Which operators carry a lower bound: 4 electrons in 4 orbitals of triplet oxazole with its C2–H7 bond stretched to 2.10 Å

Triplet oxazole (C₃H₃NO, SMILES c1cocn1, with its heavy atoms numbered from the left), with its C2–H7 bond stretched from 1.09 to 2.10 Å. Bond lengths in Å: C1–C2 1.50. We keep 4 electrons in 4 localized ROHF/6-31G* orbitals of the triplet, and freeze the other 32. Filled in the mean field: 1 = sp(C2). Half filled: 2 = p(C1) − sp(C2) − p(C4), 3 = s(H7). Empty: 4 = π*(C1–C2).

Let a_p and b_p remove an up and a down electron from orbital p, and E_pq = a_p†a_q + b_p†b_q. Then H = Σ h_pq E_pq + ½ Σ (pq|rs) (E_pq E_rs − δ_qr E_ps) is defined by these rounded integrals, with h_pq = h_qp and (pq|rs) = (qp|rs) = (rs|pq). Any others are set to zero. That can drop small repulsion integrals. With that and the rounding, this H is only a model of the active space. Energies are in millihartree.
h11 = −1702, h22 = −1336, h33 = −1174, h44 = −1088, h12 = 122, h13 = 24, h14 = 159, h23 = −60, h24 = 167, h34 = −30
(11|11) = 538, (11|22) = 398, (11|33) = 315, (11|44) = 406, (22|22) = 411, (22|33) = 222, (22|44) = 397, (33|33) = 543, (33|44) = 236, (44|44) = 446
(12|12) = 66, (13|13) = 46, (14|14) = 63, (23|23) = 13, (24|24) = 77, (34|34) = 21
(11|12) = −66, (11|13) = −50, (11|14) = −92, (11|23) = 31, (11|24) = −69, (11|34) = 17, (22|12) = −40, (22|13) = −58, (22|14) = −14, (22|23) = 13, (22|24) = −53, (22|34) = −18, (33|12) = −16, (33|13) = 83, (33|14) = −23, (33|23) = 26, (33|24) = −18, (33|34) = 63, (44|12) = −8, (44|13) = −54, (44|14) = −27, (44|24) = −26, (44|34) = −18
(12|13) = 14, (12|14) = 4, (12|23) = −26, (12|24) = 43, (12|34) = −4, (13|14) = 9, (13|24) = 12, (13|34) = 19, (14|23) = −7, (14|24) = 27, (14|34) = −19, (23|24) = −22, (23|34) = 7, (24|34) = −12

E₀ is the lowest energy of this finite-basis H for 4 electrons with total spin 1. ⟨H⟩ is linear in the moments γ_pq = ⟨E_pq⟩ and Γ(pq|rs) = ⟨E_pq E_rs⟩ − δ_qr γ_ps, the spin-free one- and two-electron reduced density matrices (RDMs). As H is real, we can take the state to be real, with γ_pq = γ_qp and Γ(pq|rs) = Γ(rs|pq) = Γ(qp|sr). Minimizing ⟨H⟩ over all values of the moments that meet a chosen set of necessary conditions is a semidefinite program, and gives a lower bound (the variational 2-RDM method, or bootstrap).

Our operators are the excitations E_pq, the triplet excitations M_pq = √6 b_p†a_q, the singlet pairs S_pq = b_q a_p + b_p a_q, the triplet pairs T_pq = √6 a_q a_p, the hole pairs S† and T†, and c_p = √2 a_p and c†. The square roots only clear fractions. Averaging a state over all directions of its spin leaves γ and Γ unchanged, so we always do so, for trial states too. Then γ and Γ determine the averages of our operators' products. Normal ordering gives
⟨E_pq†E_rs⟩ = δ_pr γ_qs + Γ(qp|rs)
⟨S_pq†S_rs⟩ = Γ(pr|qs) + Γ(ps|qr)
For holes, add 2δ_pq w_rs + 2δ_rs w_pq − δ_ps w_rq − δ_rq w_ps to each Γ(pq|rs), where w = δ − γ.

The N-representability conditions that we impose are:
- Sum rules, two for the number of electrons and one for the total spin: R = Σ γ_pp − 4, R_pq = Σ_r Γ(pq|rr) − 3γ_pq and V = Σ Γ(pq|qp) + 4 are zero.
- Box bounds: 0 ≤ γ_pp ≤ 2, 0 ≤ Γ(pp|qq) ≤ 4, and any other γ is within ±1 and Γ within ±2.
- ⟨A†A⟩ ≥ 0 for each single operator A above.
- The square O†O has ⟨O†O⟩ ≥ 0 for every real combination O of the operators in a chosen basis, so that their moment matrix ⟨A†B⟩ is positive semidefinite. It has a block for each type of operator, and the constant 1 counts as type E. Complete blocks give the P (S, T), Q (S†, T†) and G (E, M) conditions.

This H is small enough to diagonalize, so we do that first. To make a trial state, we take the main kets of the exact lowest state, and optimize and round their amplitudes. This trial state, which we don't normalize, gives an upper bound. In its kets, pq creates the singlet pair a_p†b_q† + a_q†b_p†, pp creates a_p†b_p†, and a lone p creates a_p†.
ψ = 100|11 2 3⟩ + 9|12 3 4⟩ − 8|44 2 3⟩ − 6|34 1 2⟩ − 5|22 1 3⟩ − 4|11 2 4⟩ + 4|44 1 3⟩ + 3|44 1 2⟩ + |33 2 4⟩
Its energy is U ≈ −3869.336, and its correlation energy, counted from its first ket, is 16.3. The orbitals hold 1.96, 1.00, 1.00 and 0.04 electrons. By the gap we mean U minus the lower bound, and by a gain or loss a rise or fall of the lower bound. We also use E₀ to judge our progress and decide when to stop.

We start with all 73 operators in the basis. The bound is then −3872.34, and the gap is 3.00. Adding the T1 and T2 conditions as well, ⟨O†O + OO†⟩ ≥ 0 for every cubic O, would leave 0.437. The question is which of our operators the bound needs, if we let the gap grow to a limit of about 7.4. Choices are made before rounding, and ties or very near ties are broken arbitrarily. Gains, losses and computed bounds follow from the rounded gaps, so a very small gain or loss shows as zero. Moments, matrix entries, weights and other diagnostics are each rounded from unrounded values, so they can disagree in the last digits, or show as zero when small. Numbers are computed in floating point unless they are called proved. Proved bounds are rounded outwards, and the windows between them come from the printed numbers, as do percentages. By the minimizer we mean the optimal moments, taken near their analytic centre if they aren't unique.

Leaving aside the smallest blocks:
block | operators | gap without it | gap with no other block
E | 17 | 39.4 | 37.1
M | 16 | 4.76 | 586
S | 10 | 7.43 | 887
S† | 10 | 11.78 | 835
T | 6 | 3.00 | 4855
T† | 6 | 3.00 | 4486

The dual solution is a certificate: it writes ⟨H⟩ as the bound plus nonnegative terms, such as weighted squares. A term's slack is its value in ψ, so the slacks add up to the gap and show where the bound, or ψ, falls short. In a tight certificate, an operator's square can therefore have a large weight only if the operator nearly annihilates ψ. A certificate's split into squares isn't unique, so squares that we quote in different places can come from different splits.

These are some of the certificate's main squares:
weight | operator | slack
68 | E44 + 0.91 E11 + 0.81 E22 − 2.63 + … | 0.32
66 | S24 − 0.32 S23 − 0.25 S34 + 0.19 S44 + … | 0.18
63 | M14 + 0.25 M24 + 0.19 M13 + 0.16 M12 + … | 1.33
53 | E12 + 0.22 E24 + 0.19 E42 + 0.35 + … | 0.16
39 | S12† − 0.63 S23† − 0.54 S11† − 0.26 S22† + … | 0.16
The sum E11 + E44 counts the electrons in sp(C2) and π*(C1–C2) together, and that number fluctuates much less than its parts: its variance is 0.0065 in ψ, against 0.057 for E44 alone.
Since S24 takes an electron from the nearly empty π*(C1–C2), it nearly annihilates ψ, and its square averages to only 0.029 there.
Since M14 puts an electron into the nearly full sp(C2), it nearly annihilates ψ, and its square averages to only 0.089 there.

Losses from leaving out sum rules instead: the R_pp → 0.06; the other R_pq → 0.00; the spin rules → 5.16; all but R → 5.50.

We first remove the whole of blocks T, T†, c and c†, which leaves a gap of 3.00. We then try removing each operator in turn, and drop E33, M11 and M34, which add little. That leaves a gap of 3.01. From here we remove one operator at a time. Removing an operator is like adding an infinite ε to its diagonal entry in the moment matrix. As ε grows, the bound falls at the rate Z, the operator's diagonal entry in the certificate's Gram matrix. But Z shrinks as other operators take over, at first over the range r = −Z/(dZ/dε). So Zr is a rough guide to the loss. It is usually too low, and far too low if the others can't take over fully. One extra solve gives Z and r for every operator, from the interior-point solver's Hessian on the central path at a barrier weight of gap/200. The first time, we try every removal by solving again. After that we try the four with the least Zr, five at random, and those that lost least when last tried. We take the one that loses least, and the tables show it with a random sample of the others that we tried.

With 50 operators left, the gap is 3.01. We try 50 removals, and show 9.
operator | Z | r | Zr | loss
1 | 583 | 0.00032 | 0.19 | 0.52
E22 | 68 | 0.0025 | 0.17 | 0.41
E23 | 6.1 | 0.0056 | 0.034 | 0.03
M14 | 52 | 0.095 | 4.9 | 1.66
M22 | 0.26 | 1.7 | 0.44 | 1.08
M41 | 0.66 | 5.3 | 3.5 | 1.68
M43 | 0.10 | 2.1 | 0.21 | 0.43
S11 | 0.23 | 1.1 | 0.25 | 0.51
S14 | 79 | 0.013 | 1.0 | 0.65
We remove E23.
The new minimizer has γ33 = 0.993 (0.998 in ψ) and Γ(23|42) = 0.039 (0.043 in ψ; coefficient −44 in ⟨H⟩, counting every term with this moment). For A = E23, B = E24 and C = E14,
⟨A†A⟩ = γ33 + Γ(23|32) = 0
⟨A†B⟩ = γ34 + Γ(23|42) = −0.0049, ⟨B†B⟩ = γ44 + Γ(24|42) = 0.032
⟨A†C⟩ = Γ(14|32) = 0.0021, ⟨B†C⟩ = Γ(14|42) = 0.011, ⟨C†C⟩ = γ44 + Γ(14|41) = 0.03
So O = A + 0.2B − 0.1C has ⟨O†O⟩ = −0.0012, against 0.0045 in ψ.

With 49 operators left, the gap is 3.04. We try 9 removals, and show 6.
operator | Z | r | Zr | loss
E21 | 0.72 | 0.21 | 0.15 | 0.46
E24 | 29 | 0.0077 | 0.22 | 0.80
E41 | 0.46 | 0.35 | 0.16 | 0.32
E43 | 0.19 | 0.27 | 0.051 | 0.08
M43 | 0.10 | 2.1 | 0.21 | 0.46
M44 | 1.3 | 0.030 | 0.039 | 0.03
We remove M44, which flips the spin in π*(C1–C2).

With 48 operators left, the gap is 3.07. We try 8 removals.
operator | Z | r | Zr | loss
E22 | 76 | 0.0034 | 0.26 | 0.55
E43 | 0.20 | 0.27 | 0.054 | 0.09
M12 | 1.3 | 0.045 | 0.059 | 0.08
M13 | 1.5 | 0.062 | 0.093 | 0.17
M24 | 2.7 | 0.051 | 0.14 | 0.27
S23 | 8.0 | 0.013 | 0.10 | 5.24
S34 | 24 | 0.024 | 0.58 | 1.88
S22† | 22 | 0.012 | 0.26 | 8.66
We remove M12. That makes the constant matter more: its loss rises from 0.54 to 1.03.

With 47 operators left, the gap is 3.15. We try 10 removals, and show 7.
operator | Z | r | Zr | loss
E41 | 0.42 | 0.33 | 0.14 | 0.28
E43 | 0.20 | 0.26 | 0.052 | 0.09
M13 | 1.4 | 0.059 | 0.083 | 0.16
S12 | 1.9 | 0.36 | 0.68 | 1.52
S11† | 35 | 0.050 | 1.8 | 8.47
S14† | 32 | 0.0079 | 0.25 | 0.27
S34† | 0.62 | 0.52 | 0.32 | 0.40
We remove E43, which moves an electron from s(H7) to π*(C1–C2).

With 46 operators left, the gap is 3.24. We try 10 removals, and show 7.
operator | Z | r | Zr | loss
E31 | 0.91 | 0.50 | 0.46 | 0.59
M13 | 1.2 | 0.061 | 0.073 | 0.14
M23 | 0.050 | 1.9 | 0.10 | 0.17
M24 | 2.3 | 0.051 | 0.12 | 0.23
M32 | 0.16 | 1.9 | 0.30 | 0.64
S23 | 8.0 | 0.013 | 0.10 | 5.26
S44† | 0.37 | 1.6 | 0.59 | 0.83
We remove M13, which moves an electron from s(H7) to sp(C2) and flips its spin.

With 45 operators left, the gap is 3.38. We try 12 removals, and show 6.
operator | Z | r | Zr | loss
E13 | 15 | 0.017 | 0.26 | 0.52
E32 | 5.0 | 0.025 | 0.13 | 1.01
E34 | 26 | 0.016 | 0.42 | 0.92
E41 | 0.45 | 0.36 | 0.16 | 0.32
E42 | 2.3 | 0.26 | 0.60 | 0.59
M23 | 0.031 | 1.9 | 0.059 | 0.08
We remove M23.

With 44 operators left, the gap is 3.46. We try 11 removals, and show 6.
operator | Z | r | Zr | loss
1 | 573 | 0.00042 | 0.24 | 0.81
E21 | 0.66 | 0.20 | 0.13 | 0.61
E41 | 0.42 | 0.35 | 0.15 | 0.27
M21 | 0.081 | 2.2 | 0.18 | 0.37
M24 | 1.8 | 0.055 | 0.10 | 0.19
S23 | 9.0 | 0.010 | 0.090 | 5.18
We remove M24.

With 43 operators left, the gap is 3.65. We try 12 removals, and show 5.
operator | Z | r | Zr | loss
E32 | 4.4 | 0.026 | 0.11 | 0.90
E34 | 26 | 0.016 | 0.42 | 0.90
E41 | 0.43 | 0.33 | 0.14 | 0.24
M21 | 0.043 | 2.5 | 0.11 | 0.21
M33 | 0.19 | 2.4 | 0.46 | 0.83
We remove M21.

With 42 operators left, the gap is 3.86. We try 12 removals, and show 8.
operator | Z | r | Zr | loss
E14 | 26 | 0.0056 | 0.15 | 0.83
E21 | 0.76 | 0.17 | 0.13 | 0.58
E32 | 4.8 | 0.022 | 0.11 | 0.88
E41 | 0.49 | 0.30 | 0.15 | 0.25
M32 | 0.17 | 1.7 | 0.29 | 0.54
S13 | 0.90 | 0.37 | 0.33 | 1.01
S23 | 10 | 0.0081 | 0.081 | 4.86
S33 | 41 | 0.0059 | 0.24 | 3.09
We remove E41, which moves an electron from sp(C2) to π*(C1–C2). That makes the constant matter more: its loss rises from 0.55 to 1.57.

With 41 operators left, the gap is 4.11. We try 16 removals, and show 9.
operator | Z | r | Zr | loss
E11 | 60 | 0.0064 | 0.38 | 1.57
E12 | 53 | 0.019 | 1.0 | 0.69
E22 | 77 | 0.0075 | 0.58 | 1.08
E24 | 34 | 0.017 | 0.58 | 1.52
E44 | 73 | 0.0057 | 0.42 | 0.92
M31 | 0.12 | 2.3 | 0.28 | 0.56
M32 | 0.17 | 1.7 | 0.29 | 0.55
M43 | 0.075 | 2.4 | 0.18 | 0.40
S14† | 34 | 0.011 | 0.37 | 1.58
We remove M43, which moves an electron from s(H7) to π*(C1–C2) and flips its spin.

With 40 operators left, the gap is 4.51. We try 10 removals, and show 7.
operator | Z | r | Zr | loss
E14 | 8.7 | 0.026 | 0.23 | 0.68
E21 | 0.80 | 0.38 | 0.30 | 12.84
E31 | 1.0 | 0.41 | 0.41 | 0.58
E32 | 11 | 0.024 | 0.26 | 0.99
M31 | 0.10 | 2.0 | 0.20 | 0.40
M32 | 0.15 | 1.5 | 0.23 | 0.43
S11† | 48 | 0.11 | 5.3 | 11.11
We remove M31, which moves an electron from sp(C2) to s(H7) and flips its spin.

With 39 operators left, the gap is 4.91. We try 11 removals, and show 8.
operator | Z | r | Zr | loss
E22 | 94 | 0.0058 | 0.55 | 0.95
E31 | 1.0 | 0.34 | 0.34 | 0.43
M22 | 0.14 | 1.1 | 0.15 | 0.34
M32 | 0.12 | 1.1 | 0.13 | 0.27
M33 | 0.088 | 1.3 | 0.11 | 0.23
S23 | 10 | 0.011 | 0.11 | 4.76
S33 | 43 | 0.0089 | 0.38 | 2.99
S44† | 0.83 | 1.6 | 1.3 | 2.28
We remove M33, which flips the spin in s(H7).

With 38 operators left, the gap is 5.14. We try 9 removals, and show 6.
operator | Z | r | Zr | loss
E24 | 32 | 0.012 | 0.38 | 1.00
E31 | 1.0 | 0.28 | 0.28 | 0.37
M22 | 0.10 | 0.84 | 0.084 | 0.12
M32 | 0.066 | 0.94 | 0.062 | 0.11
M42 | 0.077 | 1.0 | 0.077 | 0.12
S11 | 0.93 | 2.1 | 2.0 | 2.74
We remove M32.

Next we remove these, with the gap after each: M14 → 5.26; M22 → 5.26; M41 → 5.26; M42 → 5.26.

With 33 operators left, the gap is 5.26. We try 11 removals, and show 7.
operator | Z | r | Zr | loss
E13 | 16 | 0.019 | 0.30 | 0.55
E14 | 7.7 | 0.032 | 0.25 | 0.59
E31 | 0.89 | 0.28 | 0.25 | 0.30
S23 | 10 | 0.0090 | 0.090 | 4.41
S34 | 54 | 0.022 | 1.2 | 3.23
S22† | 18 | 0.013 | 0.23 | 9.42
S23† | 19 | 0.0088 | 0.17 | 1.00
We remove E31, which moves an electron from sp(C2) to s(H7). That makes the constant matter more: its loss rises from 1.48 to 3.28.
The new minimizer has Γ(13|24) = −0.08 (0.00 in ψ; coefficient 24 in ⟨H⟩) and Γ(12|34) = −0.06 (0.00 in ψ; coefficient −8 in ⟨H⟩). For A = E24, B = E34, C = E21 and D = E31,
⟨A†A⟩ = γ44 + Γ(24|42) = 0.028
⟨A†B⟩ = Γ(24|43) = 0.0052, ⟨B†B⟩ = γ44 + Γ(34|43) = 0.018
⟨A†C⟩ = γ14 + Γ(12|24) = −0.127, ⟨B†C⟩ = Γ(12|34) = −0.059, ⟨C†C⟩ = γ11 + Γ(12|21) = 0.97
⟨A†D⟩ = Γ(13|24) = −0.084, ⟨B†D⟩ = γ14 + Γ(13|34) = −0.102, ⟨C†D⟩ = Γ(12|31) = 0.01, ⟨D†D⟩ = γ11 + Γ(13|31) = 0.98
So O = A + B + 0.2C + 0.2D has ⟨O†O⟩ = −0.014, against 0.019 in ψ.

With 32 operators left, the gap is 5.56. We try 17 removals, and show 7.
operator | Z | r | Zr | loss
E12 | 48 | 0.028 | 1.3 | 1.30
E13 | 21 | 0.028 | 0.59 | 1.19
E24 | 32 | 0.022 | 0.70 | 1.65
E32 | 18 | 0.048 | 0.86 | 3.76
E44 | 133 | 0.0085 | 1.1 | 2.71
S23 | 6.6 | 0.014 | 0.092 | 4.58
S14† | 19 | 0.010 | 0.19 | 1.73
We remove E13, which moves an electron from s(H7) to sp(C2). That makes S13† matter more: its loss rises from 8.86 to 97.5.
The new minimizer has Γ(13|24) = −0.09 (0.00 in ψ; coefficient 24 in ⟨H⟩) and Γ(12|31) = −0.011 (−0.001 in ψ; coefficient 28 in ⟨H⟩). For A = E12, B = E13, C = E42 and D = E11,
⟨A†A⟩ = γ22 + Γ(12|21) = 0.043
⟨A†B⟩ = γ23 + Γ(12|31) = −0.013, ⟨B†B⟩ = γ33 + Γ(13|31) = 0.042
⟨A†C⟩ = Γ(12|24) = −0.171, ⟨B†C⟩ = Γ(13|24) = −0.091, ⟨C†C⟩ = γ22 + Γ(24|42) = 0.98
⟨A†D⟩ = γ12 + Γ(11|12) = 0.18, ⟨B†D⟩ = γ13 + Γ(11|13) = 0.05, ⟨C†D⟩ = Γ(11|24) = −0.04, ⟨D†D⟩ = γ11 + Γ(11|11) = 3.85
So O = A + 0.7B + 0.2C − 0.05D has ⟨O†O⟩ = −0.020, against 0.019 in ψ.

Every removal that we try now would take the gap past our limit, so we stop. A check of all the removals shows that the cheapest, of E22, would raise it to 7.73. We end with these 31 operators, for which the bound is −3876.09 and the gap is 6.75:
Complete blocks: S, S†
Block E: all but E13, E23, E31, E33, E41 and E43

Losses don't add. Two operators that can stand in for each other lose more together than the sum, and two that need each other lose less. We try a random 40 of the 325 pairs that share an orbital or a block. These are the three that lose most relative to the sum, the two that lose least, and three more at random:
A | B | without A | without B | without both
E14 | E32 | 74.7 | 74.8 | 86.8
E22 | E32 | 0.98 | 74.8 | 76.0
E44 | S34 | 2.06 | 5.03 | 48.5
S12 | S23 | 6.14 | 4.27 | 7.74
S12 | S13† | 6.14 | 97.5 | 206.3
S13 | S34† | 3.34 | 6.15 | 79.3
S24 | S34† | 11.63 | 6.15 | 21.35
S14† | S44† | 3.50 | 5.23 | 9.39

For a proof in whole numbers, we take the conditions that we chose, and leave out operators or split blocks wherever that loses little. We then search for whole numbers near their sum-of-squares certificate for 4⟨H⟩, by lattice reduction and simulated annealing. Each Gram matrix Z below is given by its lower triangle. It is positive semidefinite, since in Gaussian elimination every pivot is positive, and so Σ Z_AB ⟨A†B⟩ ≥ 0.

1: 2183
E22: −823 330
E44: −731 277 254
E11: −682 245 226 221
E12: 268 −73 −65 −107 160
E32: −77 16 27 32 −4 113
E24: 435 −165 −152 −134 42 20 109
E34: 72 −41 −34 −10 −64 −12 15 63
E14: 57 −9 −14 −26 17 −76 −19 8 62
E42: 75 −21 −20 −29 33 −15 8 −10 14 9
E21: 83 −35 −30 −23 −4 −2 18 12 0 0 5
Pivots: 2183, 20, 9.1, 0.24, 8.8, 49, 4.9, 10, 2.7, 0.11, 0.02

S24: 436
S14: 127 354
S34: −67 −80 270
S44: 88 48 −42 240
S33: 24 37 80 21 188
S23: −52 48 43 −19 34 71
S22: 38 49 −54 61 6 4 33
S12: 61 12 16 41 12 −8 6 16
S13: −22 3 29 −26 3 5 −11 −3 7
S11: 12 −3 3 29 5 −2 6 6 −3 4
Pivots: 436, 317, 248, 218, 149, 42, 5.5, 0.17, 0.09, 0.01

S13†: 435
S12†: 59 341
S11†: −31 −41 270
S33†: 229 −12 41 142
S23†: −5 −92 30 0 126
S22†: −40 0 62 7 −4 123
S14†: 33 −13 −84 1 0 16 94
S24†: −6 60 −4 −10 −21 5 0 12
S34†: 47 32 15 25 −3 0 −4 4 9
S44†: −12 6 34 0 0 12 −11 2 2 5
Pivots: 435, 333, 264, 5.4, 68, 37, 5.9, 0.20, 0.10, 0.0007

Sum rules: −2412 R + 436 R11 − 128 R12 − 264 R13 − 336 R14 + 309 R22 + 72 R23 − 224 R24 + 382 R33 + 84 R34 + 277 R44 − 129 V
Subtract the averages of all these from 4⟨H⟩. For example, these coefficients of 4⟨H⟩ split as follows:
γ12: 976 = 418 (E) + 174 (S†) + 384 (sum rules)
γ14: 1272 = 98 (E) + 166 (S†) + 1008 (sum rules)
Γ(12|21): 264 = 165 (E) + 16 (S) + 341 (S†) − 258 (sum rules)
Γ(12|24): 344 = 102 (E) + 122 (S) + 120 (S†)
Γ(13|31): 184 = 7 (S) + 435 (S†) − 258 (sum rules)
Γ(14|14): 252 = 116 (S) + 136 (S†)
Γ(23|32): 52 = 113 (E) + 71 (S) + 126 (S†) − 258 (sum rules)
The remainder is −15509 + 11Γ(11|44) + 173Γ(33|33) + 6Γ(33|44), which by the box bounds is at least −15509.
So E₀ ≥ −15509/4. The computed bound was −3876.09, so this shorter proof gives up 1.16.

With the trial state, we have proved −3877.25 ≤ E₀ ≤ −3869.33, a window of 7.92, or 49% of ψ's correlation energy. Our earlier diagonalization gave E₀ ≈ −3869.72, so the lower bound is off by 7.53 and the upper by 0.39.